Testing the harmonic approximation for a quadratic-plus-cubic potential on the line

(a) A particle on the line has H = −d²/dx² + V with V = 9|x|³ + 2x² (ħ²/2m = 1). E₀ is its lowest energy. Let C be the estimate of E₀ from the harmonic approximation at the minimum of V. Prove or refute the claim E₀ ≥ C.
(b) E₀ is its lowest energy among odd states. The rest is as in (a).

Bounds are rounded outwards (lower ones down, upper ones up), and in the proof C is rounded towards E₀. Gaps and percentages come from the rounded numbers as printed.

(a) The ground state has no node, so work among even states. By symmetry all formulas are written for x > 0.

V is least at x = 0, where V ≈ 2x², a 1-dimensional oscillator. So C = √2 < 1.415.

For real W(x), integrating ‖ψ′ + Wψ‖² by parts gives H = A†A + U, with A = d/dx + W and U = V + W′ − W² (W(0) = 0 leaves no boundary term). As A†A ≥ 0, E₀ ≥ inf U, and a number lies under U if the difference can be written with no negative term. With W = ax, U = 9x³ + (2 − a²)x² + a, and inf U is largest near a = 2.78. For W = 3x,
  W′ = 3 and W² = 9x²
  U = 9x³ − 7x² + 3
  U − 7/3 = 9x³ − 7x² + 2/3 = 9x(x − 1/2)² + 2(x − 9/16)² + 13/384 ≥ 0
so E₀ ≥ 7/3 > 2.333. That exceeds C, so the claim is true here.

Upper bound. The mean energy of any trial state is at least E₀. The state ψ = e^(−a²x²/2) has ⟨xⁿ⁺²⟩/⟨xⁿ⟩ = (n + 1)/(2a²) and ⟨x⟩ = 1/(√π·a), and kinetic energy a²/2. So ⟨H⟩ = a²/2 + 9/(√π·a³) + 1/a², which has a minimum near a = 1.80, and a = 9/5 gives E₀ ≤ 81/50 + 125/(81√π) + 25/81 < 2.800.

So 2.333 ≤ E₀ ≤ 2.800, a gap of 17% of the zero-point energy. Numerically (uncertified) E₀ ≈ 2.7894. On the same scale the lower bound misses it by 16%, and the upper by 0.38%. C ≈ 1.4142 lies below the numerical E₀ by 49% of that scale.

(b) Writing ψ = xf(|x|) makes f a radial function in 3 dimensions, with ∇²f = f″ + 2f′/x and weight x². Below, x stands for |x|.

V is least at x = 0, where V ≈ 2x², a 3-dimensional oscillator. So C = 3√2 < 4.25.

For real W(x), integrating ‖f′ + Wf‖² by parts gives H = A†A + U, with A = d/dx + W and U = V + div W − W², where div W = W′ + 2W/x (it is enough to treat f that vanish near x = 0). With W = ax, U = 9x³ + (2 − a²)x² + 3a, and inf U is largest near a = 3.33. For W = 3x,
  div W = 9 and W² = 9x²
  U = 9x³ − 7x² + 9
  U − 25/3 = 9x³ − 7x² + 2/3 = 9x(x − 1/2)² + 2(x − 9/16)² + 13/384 ≥ 0
so E₀ ≥ 25/3 > 8.33. That exceeds C, so the claim is true here.

Upper bound. The state f = e^(−a²x²/2) has ⟨xⁿ⁺²⟩/⟨xⁿ⟩ = (n + 3)/(2a²) and ⟨x⟩ = 2/(√π·a), and kinetic energy 3a²/2. So ⟨H⟩ = 3a²/2 + 36/(√π·a³) + 3/a², which has a minimum near a = 1.89, and a = 15/8 gives E₀ ≤ 675/128 + 2048/(375√π) + 64/75 < 9.21.

So 8.33 ≤ E₀ ≤ 9.21, a gap of 9.6% of the height above the bottom of the well. Numerically (uncertified) E₀ ≈ 9.185. On the same scale the lower bound misses it by 9.3%, and the upper by 0.27%. C ≈ 4.243 lies below the numerical E₀ by 54% of that scale.